Finite-size gap criteria for a 6-state chain with a matrix-product ground state

On an infinite chain with the states |0⟩, |1⟩, |2⟩, |3⟩, |4⟩, |5⟩, Ω has amplitudes ⋯A(s₁)A(s₂)⋯, where
A(0) = [[0,0,0], [1,0,0], [0,1,0]]
A(1) = [[0,1,0], [0,0,1], [0,0,0]]
A(2) = [[0,0,0], [0,0,0], [0,1,0]]
A(3) = [[0,1,0], [0,0,0], [0,0,0]]
A(4) = [[1,0,0], [0,−1,0], [0,0,1]]
A(5) = [[1,0,0], [0,1,0], [0,0,1]]
In H = Σhᵢ, each h projects 2 adjacent sites on the kernel of their density matrix in Ω. Bound the bulk gap Δ.

All bounds are rounded outwards (lower ones down, upper ones up). The percentage width comes from the printed bounds, as does the percentage after “at least”, which is rounded down.

The entries of A(s₁)A(s₂) give the 2-site states that occur in Ω:
(1,1): |10⟩ + |30⟩ + |44⟩ + |45⟩ + |54⟩ + |55⟩
(1,2): −|14⟩ + |15⟩ − |34⟩ + |35⟩ + |41⟩ + |43⟩ + |51⟩ + |53⟩
(1,3): |11⟩ + |31⟩
(2,1): |04⟩ + |05⟩ − |40⟩ + |50⟩
(2,2): |01⟩ + |03⟩ + |10⟩ + |12⟩ + |44⟩ − |45⟩ − |54⟩ + |55⟩
(2,3): |14⟩ + |15⟩ − |41⟩ + |51⟩
(3,1): |00⟩ + |20⟩
(3,2): −|04⟩ + |05⟩ − |24⟩ + |25⟩ + |40⟩ + |42⟩ + |50⟩ + |52⟩
(3,3): |01⟩ + |21⟩ + |44⟩ + |45⟩ + |54⟩ + |55⟩
They span 9 of 36 dimensions. Products of length 2 span all 3×3 matrices and 3 sites have exactly 9 zero-energy states. So on any longer stretch those differ only by their end indices, and Ω is the infinite chain's only one. The range of h is the orthogonal complement, spanned by these orthogonal vectors (squared norms in brackets):
φ₁ = |02⟩ (1); φ₂ = |13⟩ (1); φ₃ = |22⟩ (1); φ₄ = |23⟩ (1); φ₅ = |32⟩ (1); φ₆ = |33⟩ (1)
φ₇ = |00⟩ − |20⟩ (2)
φ₈ = |03⟩ − |12⟩ (2); φ₉ = |44⟩ − |55⟩ (2); φ₁₀ = |45⟩ − |54⟩ (2); φ₁₁ = |01⟩ − |10⟩ − |21⟩ + |30⟩ (4); φ₁₂ = |01⟩ − |03⟩ + |10⟩ − |12⟩ − |21⟩ − |30⟩ (6); φ₁₃ = |01⟩ + |10⟩ + |21⟩ + |30⟩ − |44⟩ − |55⟩ (6); φ₁₄ = |01⟩ + 4|03⟩ + |10⟩ + 4|12⟩ − 3|21⟩ − 3|30⟩ − 2|44⟩ + 3|45⟩ + 3|54⟩ − 2|55⟩ (78)
φ₁₅ = |04⟩ + |40⟩ (2); φ₁₆ = |05⟩ − |50⟩ (2); φ₁₇ = |24⟩ + |25⟩ (2); φ₁₈ = |42⟩ − |52⟩ (2); φ₁₉ = |24⟩ − |25⟩ + |42⟩ + |52⟩ (4); φ₂₀ = |04⟩ − |05⟩ − |24⟩ + |25⟩ − |40⟩ + |42⟩ − |50⟩ + |52⟩ (8)
φ₂₁ = |11⟩ − |31⟩ (2)
φ₂₂ = |14⟩ + |41⟩ (2); φ₂₃ = |15⟩ − |51⟩ (2); φ₂₄ = |34⟩ + |35⟩ (2); φ₂₅ = |43⟩ − |53⟩ (2); φ₂₆ = |34⟩ − |35⟩ + |43⟩ + |53⟩ (4); φ₂₇ = |14⟩ − |15⟩ − |34⟩ + |35⟩ − |41⟩ + |43⟩ − |51⟩ + |53⟩ (8)

H² is H plus anticommutators, and only those of overlapping terms can be negative. Projectors obey {h₁,h₂} ≥ −c(h₁ + h₂), where c² is the largest eigenvalue x < 1 of h₁h₂. Its distinct blocks with such an x above 0, with the inner products of the unnormalized vectors:
φ₁|0⟩, φ₃|0⟩, φ₇|0⟩ against |0⟩φ₇, |2⟩φ₇: [[−1,0], [0,−1], [1,−1]]; (2x − 1)(x − 1) = 0; x = 1/2
On the 44 states connected to |001⟩ h₁ and h₂ have ranks 32 and 32; x = 0.504
On the 24 states connected to |004⟩ h₁ and h₂ have ranks 18 and 18; (4x − 1)(x − 1)¹³(256x³ − 192x² + 32x − 1) = 0; x = 0.527
On the 56 states connected to |014⟩ h₁ and h₂ have ranks 42 and 42; (4x − 1)(x − 1)³¹(6084x² − 469x + 9)(24336x³ − 8116x² + 624x − 9)(256x³ − 192x² + 32x − 1) = 0; x = 0.527
So c ≤ 0.726: H² ≥ (1 − 2c)H has coefficient −0.452 and fails.

Finite-size criteria. Let εₘ be the least nonzero level of m consecutive terms. Here ε₃ ≥ 0.2267, so for weights wⱼ the translates of (Σwⱼhⱼ)² sum to at least ε₃(Σwⱼ)²H/3, by Cauchy–Schwarz. That sum counts the products of terms n apart with weight qₙ = Σwⱼwⱼ₊ₙ. Compared with q₁H², it lacks only products of commuting terms, which are ≥ 0, and h² = h bounds its excess.
Knabe's flat weights: w = (1, 1, 1), q = (3, 2, 1), so 2H² + H ≥ (3²/3)·0.2267H, which is empty unless ε₃ > 1/3.
Gosset and Mozgunov's j(m + 1 − j): w = (3, 4, 3), q = (34, 24, 9), so 24H² + 10H ≥ (10²/3)·0.2267H, which is empty unless ε₃ > 3/10.

The transfer map E(X) = ΣA(s)XA(s)ᵀ is [[2,2,0], [1,2,1], [0,2,2]] on X₁₁,X₂₂,X₃₃, [[0,1], [1,0]] on X₁₂,X₂₃ (likewise transposed) and 2 on X₁₃ (likewise transposed). From (x + 1)²x(x − 1)²(x − 2)³(x − 4) = 0 its top eigenvalue is λ = 4, with left eigenvector L = diag(1, 2, 1) and right R = diag(1, 1, 1). The next in modulus is 2, so the correlation length is 1.44.

Upper bound. Superpose, with phases zˣ = e^(ikx), the states in which site x has B in place of A, where B(0) = e₂₃, B(1) = 0, B(2) = 0, B(3) = 0, B(4) = e₁₃, B(5) = e₁₃ in matrix units eᵢⱼ. A term of H feels only the copies with B under it, and each φ with N ≠ 0 contributes:
φ | N = ⟨φ|BA + zAB⟩ | tr(N†LNR)/‖φ‖²
φ₁ | e₂₂ | 2
φ₇ | e₂₂ | 1
φ₁₃ | −2e₁₃ | 2/3
φ₁₄ | 2e₁₃ | 2/39
φ₁₅ | e₁₂ + e₂₃ | 3/2
φ₁₆ | −e₁₂ + e₂₃ | 3/2
φ₁₉ | 2e₁₂ | 1
The sum 301/39, over λ²tr(LR) = 64, is the energy per site: 301/2496 at k = 0. Copies 0,1,2,3 sites apart overlap by 1/4, 1/8, 1/16, 1/32, and the Fourier sum of all overlaps is the squared norm per site, 3/4. So Δ ≤ 0.161. The single mode Σₓe^(ikx)(Oₓ − ⟨O⟩)Ω with O = |0⟩⟨1| and k = 0 gives 0.522. Optimizing B on 1, 2 sites (45, 270 parameters, 0.2 s) gives Δ ≤ 0.157, 0.141 at k = 0.

The lower bounds from each length follow, but no length makes a finite-size criterion positive. A semidefinite program also finds a γ for which H² − γH splits into positive m-term pieces and positive distant products, so Δ ≥ γ.
m | largest matrix | εₘ ≥ | unknowns in the program | γ | seconds
2 | 56 | 0.2741 | 78 | fails (≈ −0.20) | 0.1
3 | 296 | 0.2267 | 3827 | 0.0801 | 26

So 0.0801 ≤ Δ ≤ 0.141, a width of 43% of the upper bound. The level ε₃ exceeds Δ by at least 60%.